The saturation field of the Hubbard model on the square bilayer

Spin-½ electrons move on an infinite two-dimensional lattice with sites A and B in each cell. Each cell's bonds, with the far end's cell offset in brackets, are of two types:
  α: A–A(1,0), B–B(1,0), A–A(0,1), B–B(0,1), with t = 1
  β (between the layers): A–B, with t = 2
Each site has five bonds.

  H = −Σ_bonds t T_ij + Σ_sites (U/2) q_i²,

with T_ij = Σ_σ (c†_iσ c_jσ + h.c.) and q_i = n_i − 1. Here U = 16. There is n = 1 electron per site. A field adds −ω times the total Sᶻ. What is the least ω = ω_c at which the state with all spins up is a ground state?

Bounds are rounded outwards (lower ones down, upper ones up), and Lanczos's values of Δ up; a tiny safety margin can shift even round values. Percentages come from the printed bounds.

A lower bound on ω_c. The polarized state cannot hop, and is an eigenstate of H with energy 0 per site. If one flipped spin changes H by Δ, a dilute gas of them wins for ω < −Δ. Apply S⁻_A − S⁻_B, summed over the cells R with phase exp(ik·R) at k = (π, π). Lanczos's recursion from this state has the diagonal elements 0, 16, 16, 16, 16 and squared couplings 32, 42, 282/7, 10840/329. Two vectors give Δ = 8 − √(64 + 32) ≤ −1.7979, and further ones −2.0371, −2.0746 and −2.0796.
A larger basis has every configuration, up to translation, that H reaches in a few steps from a flip within one site. With 132 of them, the lowest Δ is about −0.944 at k = (0, 0), −1.218 at (0, π/2), −1.488 at (0, π), −1.223 at (π/3, π/3), −1.791 at (2π/3, 2π/3), −1.786 at (π, π/2) and −2.080 at (π, π). At k = (π, π) the proved bounds are:
steps | configurations | ω_c is at least
1 | 12 | 1.7979
2 | 36 | 2.0390
3 | 76 | 2.0759
4 | 132 | 2.0800
6 | 292 | 2.0805
Going on to 804 configurations adds nothing at this precision.
The flip can also fall apart. A hole at k = (π, π) changes H by at most 2.0000, and a distant down electron at k = (0, 0) by at most 2.0000, which together prove nothing.

An upper bound. Spread the terms of one cell of H − ωSᶻ over equivalent places in a cluster operator h, or in several (I, II, …). The whole is then a positive sum of symmetric copies of these, so if all spins up is lowest in each, it is an exact ground state. The table has the least ω for which this was proved, with each type of term's total shared equally and with the shares optimized. In equal sharing, each of several clusters counts once for every symmetric copy that it has per cell. All sites are equivalent. Sites are named by position, so B10 is site B of cell (1,0).
row | sites | bonds | equal weights | optimized | excess over 2.0805 | seconds
(a) | A00 B00; A00 A01 | 1β; 1α | 13.541 | 6.423 | 209% | <0.1
(b) | A00 B00 A01 | 1α 1β | 7.025 | 4.872 | 134% | <0.1
(c) | A00 B00 A01 B01 | 2α 2β | 4.492 | 4.492 | 116% | <0.1
(d) | A00 B00 A01 A10 | 2α 1β | 6.509 | 4.001 | 92% | 0.1
(e) | A00 B00 A01 B01 A10 | 3α 2β | 4.745 | 3.706 | 78% | 0.3
(f) | A00 A01 B01 A02 A11 | 3α 1β | 7.554 | 3.473 | 67% | 0.2
(g) | A00 B00 A01 B01 A10 B10 | 4α 3β | 4.191 | 3.441 | 65% | 0.6
(h) | A01 A10 A11 B11 A12 A21 | 4α 1β | 9.044 | 3.125 | 50% | 0.7
(i) | A00 B00 A01 B01 A10 B10 A11 | 6α 3β | 3.721 | 3.259 | 57% | 2
(j) | A01 B01 A10 A11 B11 A12 A21 | 5α 2β | 6.162 | 2.961 | 42% | 3

Row (a), with sites numbered from 1 as listed, has bonds β 12 in I and α 12 in II. At ω = 6.43, take
  h on I = −2 T_12 + 5.333(q_1² + q_2²)/2 − 4.285(Sᶻ_1 + Sᶻ_2)/2.
  h on II = −4 T_12 + 10.667(q_1² + q_2²)/2 − 8.575(Sᶻ_1 + Sᶻ_2)/2.
All spins up has −2.1425 and −4.2875. With Sᶻ lower by ½, 1, 3/2, … the lowest levels exceed that by about 1.74, 0.002, 3.88, 4.29 on I; 3.48, 0.006, 7.76, 8.58 on II. So ω_c ≤ 6.43. The table's 6.423 has a separate certificate, not shown, with less rounded coefficients.

Row (b) has bonds α 13, β 12. At ω = 4.88, take
  h = −4 T_13 − 2 T_12 + 12.135 q_1² − 0.398 q_2² + 4.263 q_3² − 4.877 Sᶻ_1 − 1.474 Sᶻ_2 − 3.409 Sᶻ_3.
All spins up has −4.88. The levels exceed that by about 0.003, 0.006, 0.67, 1.69, 8.10, 9.76. So ω_c ≤ 4.88. The table's 4.872 has a separate certificate.

Row (g) has bonds α 13 15 24 26, β 12 34 56. At ω = 3.45, take
  h = −4(T_13 + T_15 + T_24 + T_26)/4 − 1.711 T_12 − 0.289(T_34 + T_56)/2 + 12.902(q_1² + q_2²)/2 + 3.098(q_3² + q_4² + q_5² + q_6²)/4 − 4.208(Sᶻ_1 + Sᶻ_2)/2 − 2.692(Sᶻ_3 + Sᶻ_4 + Sᶻ_5 + Sᶻ_6)/4.
All spins up has −3.45. The levels exceed that by about 0.58, 0.003, 0.75, 0.35, 1.14, 0.84, 1.63, 1.44, 3.47, 3.37, 6.68, 6.90. So ω_c ≤ 3.45. The table's 3.441 has a separate certificate.

Row (h) has bonds α 13 23 35 36, β 34. At ω = 3.13, take
  h = −4(T_13 + T_23 + T_35 + T_36)/4 − 2 T_34 + 2.601(q_1² + q_2² + q_5² + q_6²)/4 + 11.554 q_3² + 1.845 q_4² − 1.867(Sᶻ_1 + Sᶻ_2 + Sᶻ_5 + Sᶻ_6)/4 − 3.127 Sᶻ_3 − 1.266 Sᶻ_4.
All spins up has −3.13. The levels exceed that by about 0.51, 0.002, 0.66, 0.34, 1.03, 0.71, 1.46, 1.09, 2.19, 1.79, 6.12, 6.26. So ω_c ≤ 3.13. The table's 3.125 has a separate certificate.

Row (j) is best, and equal weights reach only 3.721. Result: 2.0805 ≤ ω_c ≤ 2.961. So no larger complex can lie more than 0.8805 per flip below the best of the trial states. The upper bound comes from row (j), by a separate certificate that is not shown.